Finite-size gap criteria for a 5-state chain with a matrix-product ground state

On an infinite chain with the states |0⟩, |1⟩, |2⟩, |3⟩, |4⟩, Ω has amplitudes ⋯A(s₁)A(s₂)⋯, where
A(0) = [[0,0,1], [−1,0,0], [0,−1,0]]
A(1) = [[0,0,1], [1,0,0], [0,1,0]]
A(2) = [[1,0,0], [0,−1,0], [0,0,−1]]
A(3) = [[0,1,0], [0,0,−1], [1,0,0]]
A(4) = [[0,1,0], [0,0,1], [1,0,0]]
In H = Σhᵢ, each h projects 2 adjacent sites on the kernel of their density matrix in Ω. Bound the bulk gap Δ.

All bounds are rounded outwards (lower ones down, upper ones up). The percentage width comes from the printed bounds.

The entries of A(s₁)A(s₂) give the 2-site states that occur in Ω:
(1,1): |03⟩ + |04⟩ + |13⟩ + |14⟩ + |22⟩ − |30⟩ + |31⟩ − |40⟩ + |41⟩
(1,2): −|00⟩ + |01⟩ − |10⟩ + |11⟩ + |23⟩ + |24⟩ − |32⟩ − |42⟩
(1,3): −|02⟩ − |12⟩ + |20⟩ + |21⟩ − |33⟩ + |34⟩ − |43⟩ + |44⟩
(2,1): −|02⟩ + |12⟩ + |20⟩ − |21⟩ − |33⟩ − |34⟩ + |43⟩ + |44⟩
(2,2): −|03⟩ − |04⟩ + |13⟩ + |14⟩ + |22⟩ + |30⟩ − |31⟩ − |40⟩ + |41⟩
(2,3): −|00⟩ − |01⟩ + |10⟩ + |11⟩ + |23⟩ − |24⟩ + |32⟩ − |42⟩
(3,1): |00⟩ − |01⟩ − |10⟩ + |11⟩ − |23⟩ − |24⟩ + |32⟩ + |42⟩
(3,2): |02⟩ − |12⟩ + |20⟩ − |21⟩ + |33⟩ + |34⟩ + |43⟩ + |44⟩
(3,3): |03⟩ − |04⟩ − |13⟩ + |14⟩ + |22⟩ + |30⟩ + |31⟩ + |40⟩ + |41⟩
They span 9 of 25 dimensions. Products of length 2 span all 3×3 matrices and 3 sites have exactly 9 zero-energy states. So on any longer stretch those differ only by their end indices, and Ω is the infinite chain's only one. The range of h is the orthogonal complement, spanned by these orthogonal vectors (squared norms in brackets):
φ₁ = |00⟩ + |23⟩ (2); φ₂ = |01⟩ − |24⟩ (2); φ₃ = |10⟩ + |11⟩ − |32⟩ + |42⟩ (4); φ₄ = |00⟩ + |01⟩ + |10⟩ + |11⟩ − |23⟩ + |24⟩ + |32⟩ − |42⟩ (8); φ₅ = |00⟩ − |01⟩ − |23⟩ − |24⟩ − 2|32⟩ − 2|42⟩ (12)
φ₆ = |02⟩ − |33⟩ (2); φ₇ = |12⟩ + |34⟩ (2); φ₈ = |20⟩ − |44⟩ (2); φ₉ = |21⟩ + |43⟩ (2); φ₁₀ = |02⟩ + |12⟩ + |20⟩ + |21⟩ + |33⟩ − |34⟩ − |43⟩ + |44⟩ (8)
φ₁₁ = |03⟩ − |31⟩ (2); φ₁₂ = |04⟩ + |30⟩ (2); φ₁₃ = |13⟩ + |40⟩ (2); φ₁₄ = |14⟩ − |22⟩ (2); φ₁₅ = |14⟩ + |22⟩ − 2|41⟩ (6); φ₁₆ = 3|03⟩ − 3|04⟩ + 3|13⟩ − 2|14⟩ − 2|22⟩ + 3|30⟩ + 3|31⟩ − 3|40⟩ − 2|41⟩ (66)

H² is H plus anticommutators, and only those of overlapping terms can be negative. Projectors obey {h₁,h₂} ≥ −c(h₁ + h₂), where c² is the largest eigenvalue x < 1 of h₁h₂. Its distinct blocks with such an x above 0:
On the 41 states connected to |000⟩ h₁ and h₂ have ranks 26 and 26; x = 0.7994
On the 42 states connected to |002⟩ h₁ and h₂ have ranks 27 and 27; x = 0.7658
On the 42 states connected to |003⟩ h₁ and h₂ have ranks 27 and 27; x = 0.7405
So c ≤ 0.895: H² ≥ (1 − 2c)H has coefficient −0.79 and fails.

Finite-size criteria. Let εₘ be the least nonzero level of m consecutive terms. Here ε₃ ≥ 0.1312, so for weights wⱼ the translates of (Σwⱼhⱼ)² sum to at least ε₃(Σwⱼ)²H/3, by Cauchy–Schwarz. That sum counts the products of terms n apart with weight qₙ = Σwⱼwⱼ₊ₙ. Compared with q₁H², it lacks only products of commuting terms, which are ≥ 0, and h² = h bounds its excess.
Knabe's flat weights: w = (1, 1, 1), q = (3, 2, 1), so 2H² + H ≥ (3²/3)·0.1312H, which is empty unless ε₃ > 1/3.
Gosset and Mozgunov's j(m + 1 − j): w = (3, 4, 3), q = (34, 24, 9), so 24H² + 10H ≥ (10²/3)·0.1312H, which is empty unless ε₃ > 3/10.

The transfer map E(X) = ΣA(s)XA(s)ᵀ is [[1,2,2], [2,1,2], [2,2,1]] on X₁₁,X₂₂,X₃₃ and [[−1,0,0], [2,1,0], [2,0,−1]] on X₁₂,X₂₃,X₃₁ (likewise transposed). From (x + 1)⁶(x − 1)²(x − 5) = 0 its top eigenvalue is λ = 5, with left eigenvector L = diag(1, 1, 1) and right R = diag(1, 1, 1). The next in modulus is 1, so the correlation length is 0.621.

Upper bound. Superpose, with phases zˣ = e^(ikx), the states in which site x has B in place of A, where B(0) = 0, B(1) = 4e₂₃, B(2) = 2e₁₃ + e₂₁, B(3) = e₂₂ + 2e₃₃, B(4) = 2e₂₂ + 2e₃₃ in matrix units eᵢⱼ. A term of H feels only the copies with B under it, and each φ contributes:
φ | N = ⟨φ|BA + zAB⟩ | tr(N†LNR)/‖φ‖²
φ₁ | 2e₁₁ + (1−z)e₂₂ − 2ze₃₃ | 5 − cos k
φ₂ | −2e₁₁ + (−1+2z)e₂₂ − 2ze₃₃ | 13/2 − 2 cos k
φ₃ | −e₂₂ + 4ze₃₃ | 17/4
φ₄ | (1−z)e₂₂ | 1/4 − (1/4) cos k
φ₅ | (−4−4z)e₁₁ + (4+3z)e₂₂ + 8e₃₃ | 121/12 + (14/3) cos k
φ₆ | −ze₁₂ + e₂₃ + (−2−z)e₃₁ | 7/2 + 2 cos k
φ₇ | 2ze₁₂ − 3e₂₃ + (2+z)e₃₁ | 9 + 2 cos k
φ₈ | (−2−2z)e₁₂ + (−1−2z)e₂₃ − 2e₃₁ | 17/2 + 6 cos k
φ₉ | (2+z)e₁₂ + (−1−2z)e₂₃ + 2e₃₁ | 7 + 4 cos k
φ₁₀ | −4ze₂₃ | 2
φ₁₁ | −2ze₁₃ − e₂₁ + (−2−z)e₃₂ | 5 + 2 cos k
φ₁₂ | 2ze₁₃ − e₂₁ + (−2−2z)e₃₂ | 13/2 + 4 cos k
φ₁₃ | 2ze₁₃ + 2e₂₁ + (−2+z)e₃₂ | 13/2 − 2 cos k
φ₁₄ | 2e₁₃ + (3+z)e₂₁ + 2ze₃₂ | 9 + 3 cos k
φ₁₅ | (−2−4z)e₁₃ + (1−z)e₂₁ + (−4+2z)e₃₂ | 7 − (1/3) cos k
φ₁₆ | (4+2z)e₁₃ + (4+2z)e₂₁ + (2+2z)e₃₂ | 8/11 + (20/33) cos k
The sum 11987/132 + (2995/132) cos k, over λ²tr(LR) = 75, is the energy per site: 2248/2475 at k = π. Copies 0,1,2,3 sites apart overlap by 34/15, −28/75, 68/125, −116/625, and the Fourier sum of all overlaps is the squared norm per site, 208/45. So Δ ≤ 0.197. The single mode Σₓe^(ikx)(Oₓ − ⟨O⟩)Ω with O = |1⟩⟨4| and k = 0 gives 36/55. Optimizing B on 1, 2, 3 sites (36, 180, 900 parameters, 7 s) gives Δ ≤ 0.167, 0.144, 0.143 at k = π.

The lower bounds from each length follow, but no length makes a finite-size criterion positive. A semidefinite program also finds a γ for which H² − γH splits into positive m-term pieces and positive distant products, so Δ ≥ γ.
m | largest matrix | εₘ ≥ | unknowns in the program | γ | seconds
2 | 42 | 0.1058 | 51 | fails (≈ −0.39) | 0.06
3 | 209 | 0.1312 | 2301 | 0.117 | 7

So 0.117 ≤ Δ ≤ 0.143, a width of 18% of the upper bound.